A one-dimensional mixture of four Bose gases with contact repulsion

Spinless particles fill an infinite line, with ħ = 1, total density 1 and pair potentials λc δ(x − x′). We bound the ground-state energy per particle, E, at λ = 0.02, 0.2, 1 and 5.

Species | Density | Mass | c with A | c with B | c with C | c with D
A (boson) | 0.3 | 1 | 5 | 4 | 4 | 2
B (boson) | 0.1 | 5 | 4 | 8 | 3 | 1
C (boson) | 0.2 | 5 | 4 | 3 | 8 | 3
D (boson) | 0.4 | 1.25 | 2 | 1 | 3 | 2

Bounds on E and e(γ) are rounded outwards (lower ones down, upper ones up). Gaps come from the printed numbers.

A Lieb–Liniger gas of density n, inverse mass μ and coupling g has the energy density μn³e(γ)/2, with γ = g/(μn). Here e rises from γ at weak coupling to π²/3, and is enclosed from its integral equation, at the unrounded γ. The lowest state of any symmetry is bosonic, so this is a lower bound for any set of species that share μ and g. Split H into such pieces, where the μ's of those that hold a species add to at most its 1/mass, and the g's of those that hold a pair to at most its λc. The pieces' energies add to a lower bound.

λ | Piece | n | μ | g | γ | e(γ) ≥ | Energy
0.02 | ABCD | 1 | 0.063 | 0.02 | 0.317 | 0.2480 | 0.00781
0.02 | ABC | 0.6 | 0.07 | 0.04 | 0.952 | 0.6156 | 0.00465
0.02 | ACD | 0.9 | 0.0652 | 0.02 | 0.341 | 0.2638 | 0.00627
0.02 | AB | 0.4 | 0.067 | 0.0195 | 0.728 | 0.4980 | 0.00107
0.02 | A | 0.3 | 0.7348 | 0.0005 | 0.00227 | 0.002194 | 0.00002
0.02 | C | 0.2 | 0.0018 | 0.08 | 222 | 3.231 | 0.00002
So E ≥ 0.0198. Unused coupling: AB 0.0005, BB 0.0805, CD 0.02.
0.2 | ABCD | 1 | 0.12 | 0.2 | 1.67 | 0.9283 | 0.0557
0.2 | ABC | 0.6 | 0.08 | 0.4 | 8.33 | 2.177 | 0.0188
0.2 | AD | 0.7 | 0.61 | 0.2 | 0.468 | 0.3464 | 0.0362
0.2 | A | 0.3 | 0.19 | 0.2 | 3.51 | 1.477 | 0.0038
So E ≥ 0.114. Unused coupling: AB 0.2, AC 0.2, BB 1, CC 1, CD 0.4.
1 | ABCD | 1 | 0.2 | 1 | 5.00 | 1.7688 | 0.1769
1 | AD | 0.7 | 0.6 | 1 | 2.38 | 1.1753 | 0.1209
1 | A | 0.3 | 0.2 | 3 | 50.0 | 3.0421 | 0.0082
So E ≥ 0.306. Unused coupling: AB 3, AC 3, BB 7, BC 2, CC 7, CD 2.
5 | ABCD | 1 | 0.2 | 4.2 | 21.0 | 2.7472 | 0.2747
5 | AD | 0.7 | 0.6 | 5.8 | 13.8 | 2.5229 | 0.2596
5 | A | 0.3 | 0.2 | 15 | 250 | 3.2378 | 0.0087
So E ≥ 0.543. Unused coupling: AB 15.8, AC 15.8, BB 35.8, BC 10.8, BD 0.8, CC 35.8, CD 10.8.

From above, a group of species shares one Lieb–Liniger wavefunction, with μ averaged over its particles and g over its pairs. Groups that overlap are independent, and add the mean field λc n n′ for each two of their species. Separate domains divide the line; n is then the density inside one, and its energy is weighted by its share.

λ | Group | Domain (share) | n | μ | g | γ | e(γ) ≤ | Energy
0.02 | AB | 1 (1) | 0.4 | 0.8 | 0.09625 | 0.301 | 0.2367 | 0.00606
0.02 | C | 1 (1) | 0.2 | 0.2 | 0.16 | 4.00 | 1.585 | 0.00127
0.02 | D | 1 (1) | 0.4 | 0.8 | 0.04 | 0.125 | 0.1073 | 0.00275
Mean field adds 0.01640, so E ≤ 0.0265.
0.2 | AD | 1 (0.67) | 70/67 | 31/35 | 25/49 | 0.551 | 0.3971 | 0.1344
0.2 | BC | 2 (0.33) | 10/11 | 0.2 | 52/45 | 6.36 | 1.966 | 0.0487
So E ≤ 0.184.
1 | AD | 1 (0.73) | 70/73 | 31/35 | 125/49 | 3.00 | 1.3531 | 0.3857
1 | BC | 2 (0.27) | 10/9 | 0.2 | 52/9 | 26.0 | 2.8394 | 0.1052
So E ≤ 0.491.
5 | AD | 1 (0.78) | 35/39 | 31/35 | 625/49 | 16.0 | 2.611 | 0.6519
5 | BC | 2 (0.22) | 15/11 | 0.2 | 260/9 | 106 | 3.170 | 0.1768
So E ≤ 0.829.

Method | λ = 0.02 | λ = 0.2 | λ = 1 | λ = 5
E ≥, pieces of one species (0.03 s per λ) | 0.0077 | 0.041 | 0.088 | 0.119
E ≥, pieces of up to two species (0.1 s) | 0.0150 | 0.091 | 0.241 | 0.406
E ≥, pieces of up to three species (0.2 s) | 0.0186 | 0.107 | 0.284 | 0.513
E ≥, pieces of up to four species (0.2 s) | 0.0198 | 0.114 | 0.306 | 0.543
E ≤, all independent | 0.0266 | 0.230 | 1.029 | 4.820
E ≤, one group | 0.0269 | 0.200 | 0.571 | 0.945
E ≤, all apart | 0.0341 | 0.210 | 0.525 | 0.843
E ≤, best grouping | 0.0265 | 0.184 | 0.491 | 0.829
best gap/upper bound | 25% | 38% | 38% | 34%